Replacing an exponential by a rational function for a Gaussian well on the line

(a) A particle on the line has H = −d²/dx² + V with V = −150e^(−x²) (ħ²/2m = 1). E₀ is its lowest energy. Enclose E₀ using only rational arithmetic for the lower bound.
(b) E₀ is its lowest energy among odd states. The rest is as in (a).

Bounds are rounded outwards (lower ones down, upper ones up). Gaps and percentages come from the rounded numbers as printed.

(a) The ground state has no node, so work among even states.

For real W(x), integrating ‖ψ′ + Wψ‖² by parts gives H = A†A + U, with A = d/dx + W and U = V + W′ − W² (W(0) = 0 leaves no boundary term). As A†A ≥ 0, E₀ ≥ inf U, and a number lies under U if the difference can be written with no negative term. Cutting the series of e^(x²) makes the well deeper, so V may be replaced by a rational function under it.

With V ≥ −150/(1 + x²) and W = 23x/(x² + 2),
  W′ − W² = −46(12x² − 1)/(x² + 2)²
  (x² + 1)(x² + 2)²(U + 277/2) = 277x⁶/2 − 19x⁴/2 + 2x² = (361/32)x²(x² − 8/19)² + 4071x⁶/32 ≥ 0
so E₀ ≥ −277/2 = −138.5.

With V ≥ −150/(1 + x² + x⁴/2) and W = 47x/(2(x² + 2)),
  W′ − W² = −47(7x − 2)(7x + 2)/(4(x² + 2)²)
  (x² + 2)²(x⁴ + 2x² + 2)(U + 1107/8) = 1107x⁸/8 + 509x⁶/2 + 2131x⁴/4 − 87x²/2 + 1 = (7569/16)(x² − 4/87)² + 1107x⁸/8 + 509x⁶/2 + 955x⁴/16 ≥ 0
so E₀ ≥ −1107/8 = −138.375.

Upper bound. With the true V, ψ = e^(−ax²/2) has ⟨H⟩ = a/2 − 150(a/(a + 1))^(1/2), least near a = 11.5. For a = 23/2, E₀ ≤ 23/4 − 150(23/25)^(1/2) = 23/4 − 30√23 < −138.1249.

So −138.3750 ≤ E₀ ≤ −138.1249, a gap of 4.3% of the kinetic energy (5.75). Numerically (uncertified) E₀ ≈ −138.12872. On the same scale the lower bounds −138.5000 and −138.3750 miss it by 6.5% and 4.3%, and the upper by 0.066%.

(b) Writing ψ = xf(|x|) makes f a radial function in 3 dimensions, with ∇²f = f″ + 2f′/x and weight x². Below, x stands for |x|.

For real W(x), integrating ‖f′ + Wf‖² by parts gives H = A†A + U, with A = d/dx + W and U = V + div W − W², where div W = W′ + 2W/x (it is enough to treat f that vanish near x = 0).

With V ≥ −150/(1 + x²) and W = 22x/(x² + 2),
  div W − W² = −66(7x² − 2)/(x² + 2)²
  (x² + 1)(x² + 2)²(U + 117) = 117x⁶ − 27x⁴ + 6x² = 117x²(x² − 3/26)² + 231x²/52 ≥ 0
so E₀ ≥ −117.

With V ≥ −150/(1 + x² + x⁴/2) and W = 71x/(3(x² + 2)),
  div W − W² = −142(34x² − 9)/(9(x² + 2)²)
  (x² + 2)²(x⁴ + 2x² + 2)(U + 1391/12) = 1391x⁸/12 + 2863x⁶/18 + 7055x⁴/18 − 1208x²/9 + 34/3 = (x² − 1/6)²(1391x⁴/12 + 64x² + 408) + 4813x⁶/36 + 889x⁴/432 ≥ 0
so E₀ ≥ −1391/12 > −115.917.

Upper bound. With the true V, f = e^(−ax²/2) has ⟨H⟩ = 3a/2 − 150(a/(a + 1))^(3/2), least near a = 11.0. For a = 11, E₀ ≤ 33/2 − 150(11/12)^(3/2) = 33/2 − 275√33/12 < −115.146.

So −115.917 ≤ E₀ ≤ −115.146, a gap of 4.7% of the kinetic energy (16.4). Numerically (uncertified) E₀ ≈ −115.1664. On the same scale the lower bounds −117.000 and −115.917 miss it by 11% and 4.6%, and the upper by 0.12%.